Confining the equilibrium size of ¹E′ in two electrons on three charges 3/4 (equilateral triangle)

Two electrons move in the continuum around fixed point charges: X(1), X(2) and X(3) form an equilateral triangle of side R. In atomic units Ĥ = h₁ + h₂ + 1/r₁₂ + C/R, with h = −∇²/2 − (3/4)/r_X(1) − (3/4)/r_X(2) − (3/4)/r_X(3). Here C/R is the centres' exact repulsion, so C is 3·(9/16)/1 = 1.6875. The point group is D3h, with X(1) at (0.58, 0, 0)R, X(2) at (−0.29, 0.50, 0)R and X(3) at (−0.29, −0.50, 0)R. E(R) is the lowest level in ¹E′ (transforming like x). Where is its minimum, with the shape held fixed?

Bounds are rounded outwards (lower ones down, upper ones up), and each chord's constant term comes from its rounded slope. Gaps and percentages come from the printed numbers, and the gaps are rounded up.

At each size, h is replaced by certified lower bounds on its levels, and 1/r₁₂ by the smaller (Q r₁₂ Q)⁻¹ on a set Q of orbital pairs. That is Bazley's lower bound on E, and it also gives a ρ below the next level. A normalized ψ of K correlated Gaussians gives the upper bound λ, with residual r = (Ĥ − λ)ψ. For a shift c that makes Ĥ + c positive, (Ĥ − E)(Ĥ − ρ)/(Ĥ + c) ≥ 0. This weighted form of Temple's inequality puts E within the gap μ(ρ + c)/(ρ − λ) of λ, for a certified μ ≥ ⟨r|(Ĥ + c)⁻¹|r⟩, rounded up far enough to cover the rounding of λ. An uncertified scan with a small basis locates the well and guides the choice of sizes. At R = 6.8, where ρ = −0.432 and c = 1.882:

K | λ | weighted gap
8 | −0.5979 | 0.00149·1.45/0.1659 ≤ 0.0131
16 | −0.59850 | 0.000293·1.45/0.16650 ≤ 0.00256
32 | −0.598627 | 4.25×10⁻⁵·1.45/0.166627 ≤ 0.000370
64 | −0.5986424 | 4.51×10⁻⁶·1.45/0.1666424 ≤ 0.0000393
128 | −0.59864399 | 5.82×10⁻⁷·1.45/0.16664399 ≤ 0.00000507
256 | −0.59864417 | 1.21×10⁻⁷·1.45/0.16664417 ≤ 0.00000106

The well's lowest upper bound is U = −0.59864417, at R = 6.8. Other sizes, each with its own c, can do with fewer Gaussians where they lie well above that:

R | Bazley | ρ | K | λ | weighted gap | best lower bound L | seconds
0.7 | 0.3522 | 0.418 | 8 | 0.363 | 0.0136·4.808/0.055 ≤ 1.189 | 0.3522 | 15
1.6 | −0.4514 | −0.367 | 8 | −0.438 | 0.00817·2.559/0.071 ≤ 0.295 | −0.4514 | 11
3 | −0.5654 | −0.463 | 64 | −0.557599 | 4.43×10⁻⁵·1.585/0.094599 ≤ 0.000743 | −0.558342 | 22
4.3 | −0.5865 | −0.465 | 64 | −0.583198 | 2.23×10⁻⁵·1.413/0.118198 ≤ 0.000267 | −0.583465 | 16
5.3 | −0.5960 | −0.454 | 64 | −0.594283 | 1.17×10⁻⁵·1.398/0.140283 ≤ 0.000117 | −0.594400 | 21
5.95 | −0.5986 | −0.445 | 64 | −0.5974666 | 6.97×10⁻⁶·1.422/0.1524666 ≤ 0.0000651 | −0.5975317 | 17
6.32 | −0.5993 | −0.439 | 128 | −0.59830216 | 6.39×10⁻⁷·1.424/0.15930216 ≤ 0.00000572 | −0.59830788 | 37
6.53 | −0.5995 | −0.436 | 128 | −0.59853976 | 5.66×10⁻⁷·1.436/0.16253976 ≤ 0.00000501 | −0.59854477 | 48
6.65 | −0.5994 | −0.434 | 256 | −0.59861182 | 1.18×10⁻⁷·1.443/0.16461182 ≤ 0.00000104 | −0.59861286 | 120
6.715 | −0.5995 | −0.433 | 256 | −0.598633309 | 1.07×10⁻⁷·1.446/0.165633309 ≤ 0.000000935 | −0.598634244 | 130
6.752 | −0.5997 | −0.433 | 256 | −0.59864036 | 1.40×10⁻⁷·1.448/0.16564036 ≤ 0.00000123 | −0.59864159 | 130
6.77 | −0.5996 | −0.432 | 256 | −0.59864249 | 1.27×10⁻⁷·1.449/0.16664249 ≤ 0.00000111 | −0.59864360 | 120
6.8 | −0.5997 | −0.432 | 256 | −0.59864417 | 1.21×10⁻⁷·1.45/0.16664417 ≤ 0.00000106 | −0.59864523 | 130
6.845 | −0.5993 | −0.431 | 256 | −0.598642456 | 8.84×10⁻⁸·1.453/0.167642456 ≤ 0.000000767 | −0.598643223 | 140
6.867 | −0.5996 | −0.431 | 256 | −0.59863978 | 1.35×10⁻⁷·1.454/0.16763978 ≤ 0.00000118 | −0.59864096 | 120
6.91 | −0.5995 | −0.430 | 256 | −0.59863126 | 1.44×10⁻⁷·1.456/0.16863126 ≤ 0.00000125 | −0.59863251 | 120
6.98 | −0.5998 | −0.430 | 128 | −0.59860820 | 4.68×10⁻⁷·1.459/0.16860820 ≤ 0.00000405 | −0.59861225 | 36
7.1 | −0.5998 | −0.428 | 128 | −0.59854443 | 4.37×10⁻⁷·1.465/0.17054443 ≤ 0.00000376 | −0.59854819 | 38
7.32 | −0.5996 | −0.425 | 64 | −0.5983548 | 3.93×10⁻⁶·1.475/0.1733548 ≤ 0.0000335 | −0.5983883 | 17
7.7 | −0.5987 | −0.420 | 64 | −0.5978538 | 2.99×10⁻⁶·1.491/0.1778538 ≤ 0.0000251 | −0.5978789 | 19
8.4 | −0.5971 | −0.414 | 32 | −0.596534 | 2.15×10⁻⁵·1.516/0.182534 ≤ 0.000179 | −0.596713 | 9.8
9.5 | −0.5946 | −0.412 | 32 | −0.594021 | 1.28×10⁻⁵·1.541/0.182021 ≤ 0.000109 | −0.594130 | 11
11.3 | −0.5904 | −0.408 | 8 | −0.58970 | 0.000419·1.573/0.18170 ≤ 0.00363 | −0.5904 | 9.7
13.8 | −0.5856 | −0.401 | 8 | −0.58504 | 0.000381·1.607/0.18404 ≤ 0.00333 | −0.5856 | 7.5
17 | −0.5822 | −0.391 | 8 | −0.58079 | 0.000375·1.64/0.18979 ≤ 0.00325 | −0.5822 | 7.1
21.5 | −0.5776 | −0.385 | 8 | −0.57691 | 0.000373·1.667/0.19191 ≤ 0.00325 | −0.5776 | 14
28 | −0.5744 | −0.370 | 8 | −0.57352 | 0.000372·1.7/0.20352 ≤ 0.00311 | −0.5744 | 14

Scaling lengths by R turns R²Ĥ into a kinetic energy plus R times a fixed potential, so R²E is concave and lies above its chords. Between sizes a and b, R²(E − U) is therefore at least its own chord less |U|(R − a)(b − R). Give each size with L > U the reach w = R√((L − U)/|U|), rounded down. By Cauchy–Schwarz, E stays above U between two sizes whose reaches add up to more than the step between them:

R | L − U | w | w + next w, against the step
0.7 | 0.95084417 | 0.882 | 1.675 > 0.9
1.6 | 0.14724417 | 0.793 | 1.571 > 1.4
3 | 0.04030217 | 0.778 | 1.462 > 1.3
4.3 | 0.01517917 | 0.684 | 1.13 > 1
5.3 | 0.00424417 | 0.446 | 0.702 > 0.65
5.95 | 0.00111247 | 0.256 | 0.405 > 0.37
6.32 | 0.00033629 | 0.149 | 0.2331 > 0.21
6.53 | 0.00009940 | 0.0841 | 0.1321 > 0.12
6.65 | 0.00003131 | 0.048 | 0.0753 > 0.065
6.715 | 0.000009926 | 0.0273 | 0.0413 > 0.037
6.752 | 0.00000258 | 0.014 | 0.0206 > 0.018
6.77 | 0.00000057 | 0.0066 | —
6.8 | −0.00000106 | no reach | —
6.845 | 0.000000947 | 0.0086 | 0.0245 > 0.022
6.867 | 0.00000321 | 0.0159 | 0.0463 > 0.043
6.91 | 0.00001166 | 0.0304 | 0.0813 > 0.07
6.98 | 0.00003192 | 0.0509 | 0.1408 > 0.12
7.1 | 0.00009598 | 0.0899 | 0.2409 > 0.22
7.32 | 0.00025587 | 0.151 | 0.426 > 0.38
7.7 | 0.00076527 | 0.275 | 0.752 > 0.7
8.4 | 0.00193117 | 0.477 | 1.301 > 1.1
9.5 | 0.00451417 | 0.824 | 2.144 > 1.8
11.3 | 0.00824417 | 1.32 | 3.35 > 2.5
13.8 | 0.01304417 | 2.03 | 4.84 > 3.2
17 | 0.01644417 | 2.81 | 6.84 > 4.5
21.5 | 0.02104417 | 4.03 | 9.66 > 6.5
28 | 0.02424417 | 5.63 | —

For small R, uniting the centres and dropping the electrons' repulsion (1s², charge 9/4) gives E ≥ −5.0625 + 1.6875/R, which is at least 0.56 up to R = 0.3. Its reach there is 0.417, and 1.299 > 0.4 joins it to R = 0.7. Over R ≤ 28, then, E is lowest between R = 6.77 and 6.845 (±0.55%), which proves a local minimum. The chords there, rounded down to R²E ≥ 27.57616556 − 8.12610603R and 27.85033102 − 8.16642448R, keep E above −0.5986474 and −0.5986508, so that minimum is in [−0.5986508, −0.59864417]. Reaching R = 28 from there costs at least 0.02424417. The minimum is between 0.03614417 and 0.0361508 below separated centres with one 1s electron on a charge 3/4 and one 1s electron on another charge 3/4 (−9/32 − 9/32 = −0.5625), a depth known to ±0.0092%. Other ways of breaking up, or of changing shape, may lie lower. Bazley's bounds alone first exceed U at R = 5.95 and 8.4, going outwards.